Critical couplings of the Hulthén potential, from Birman–Schwinger traces

In the continuum in three dimensions, H = −∇² − g v(r) (ħ = 1, mass ½), with v(r) = 1/(e^r − 1). Bound states with ℓ = 0 appear at couplings g₁ < g₂ < …. Bound the first two from the sums Tₙ = Σⱼ gⱼ⁻ⁿ, then repeat for ℓ = 1 and for ℓ = 2.

Bounds are rounded outwards (lower ones down, upper ones up). Percentages come from the printed numbers.

At zero energy the radial function is f, with f″ + 2f′/r = −g v f and f(0) = 1. It decays when the Jost function D(g) = f(∞) vanishes. Expanding f = Σ(−g)ⁿfₙ gives f₀ = 1 and fₙ₊₁(r) = ∫₀^r s v(s) [1 − s/r] fₙ(s) ds, and these nested integrals were enclosed with piecewise Taylor polynomials in 1.4 s. With D = Σ(−g)ⁿdₙ:

d₁ = ∫ r v dr = π²/6 ≈ 1.644934
d₂ ≈ 0.8117424, d₃ ≈ 0.1907518, d₄ ≈ 0.02614785, d₅ ≈ 0.002346081, d₆ ≈ 0.0001484288

Decimals are shown rounded, and later steps use unrounded values. D is the determinant Π(1 − g/gⱼ) of a positive kernel, so T₁ = d₁, T₂ = d₁T₁ − 2d₂, and so on by Newton's identities:

T₂ ≈ 2.7058081 − 1.6234849 ≈ 1.0823232
T₃ ≈ 1.7803504 − 1.3352628 + 0.57225547 ≈ 1.0173431
T₄ ≈ 1.6734623 − 0.87856769 + 0.31377417 − 0.10459139 ≈ 1.0040774
T₅ ≈ 1.0009946, T₆ ≈ 1.0002461

Positivity means Tₙ^(−1/n) < g₁ < Tₙ₋₁/Tₙ. By Bonferroni's inequalities, the first zero of D cut off at order n is a lower bound for odd n and an upper one for even n. A validated node count gives 0.9999999 < g₁ < 1.0000001, and brackets give each printed bound's relative error, from the middle of that interval.

n | Tₙ^(−1/n) | Tₙ₋₁/Tₙ | zero at order n
1 | 0.60 (40%) | none | 0.60 (40%)
2 | 0.961 (3.9%) | 1.52 (52%) | none
3 | 0.9942 (0.58%) | 1.064 (6.4%) | 0.960 (4.0%)
4 | 0.9989 (0.11%) | 1.014 (1.4%) | 1.0046 (0.46%)
5 | 0.99980 (0.020%) | 1.0031 (0.31%) | 0.99971 (0.029%)
6 | 0.999958 (0.0042%) | 1.00075 (0.075%) | 1.000014 (0.0014%)

Four traces also define a 2×2 Ritz problem, (T₁ − gT₂)(T₃ − gT₄) = (T₂ − gT₃)², or g² − 10.63872g + 9.701353 = 0. Its roots G₁ ≈ 1.00726 and G₂ ≈ 9.6315 give g₁ ≤ 1.0073, 1.9 times closer than T₃/T₄, and g₂ ≤ 9.64. Taking G₂⁻⁴ ≈ 0.000116 out of T₄ raises that trace's bound from 0.998983 to g₁ ≥ 0.999012, which removes 2.9% of its error. Taking G₁⁻² ≈ 0.98564 out of T₂ gives g₂ ≥ 3.21, which is 20% below the node count's g₂ ≈ 4.0000.

For ℓ = 1, the kernel is [1 − (s/r)³]/3:
d₁ = ∫ r v dr/3 = π²/18 ≈ 0.5483114
d₂ ≈ 0.1251466, d₃ ≈ 0.01625470, d₄ ≈ 0.001378390
T₂ ≈ 0.300645343 − 0.250293128 ≈ 0.05035222
T₃ ≈ 0.027608691 − 0.068619282 + 0.048764112 ≈ 0.007753521
T₄ ≈ 0.004251344 − 0.006301407 + 0.008912639 − 0.005513562 ≈ 0.001349014
Then g² − 44.72836g + 219.7532 = 0, so 5.218 ≤ g₁ ≤ 5.62 and, from T₃, 7.7 ≤ g₂ ≤ 39.2.

For ℓ = 2, the kernel is [1 − (s/r)⁵]/5:
d₁ = ∫ r v dr/5 = π²/30 ≈ 0.3289868
d₂ ≈ 0.04849450, d₃ ≈ 0.004307607, d₄ ≈ 0.0002613982
T₂ ≈ 0.10823232 − 0.09698899 ≈ 0.01124333
T₃ ≈ 0.00369890698 − 0.01595405010 + 0.01292282146 ≈ 0.0006676783
T₄ ≈ 0.00021965737 − 0.00054523959 + 0.00141714595 − 0.00104559285 ≈ 0.00004597088
Then g² − 107.1723g + 1311.989 = 0, so 12.14 ≤ g₁ ≤ 14.1 and, from T₄, 14.8 ≤ g₂ ≤ 93.1.

In these two cases node counts give g₁ ≈ 5.3059 and 12.685, and g₂ ≈ 10.725 and 20.499, so g₂/g₁ goes from 4.00 to 2.02 and 1.62. Bargmann's 1/T₁ now falls short of g₁ by 66% and 76%, and T₂^(−1/2) by 16% and 26%. Since 9.64 < 12.14, the second ℓ = 0 level binds before the first ℓ = 2 level.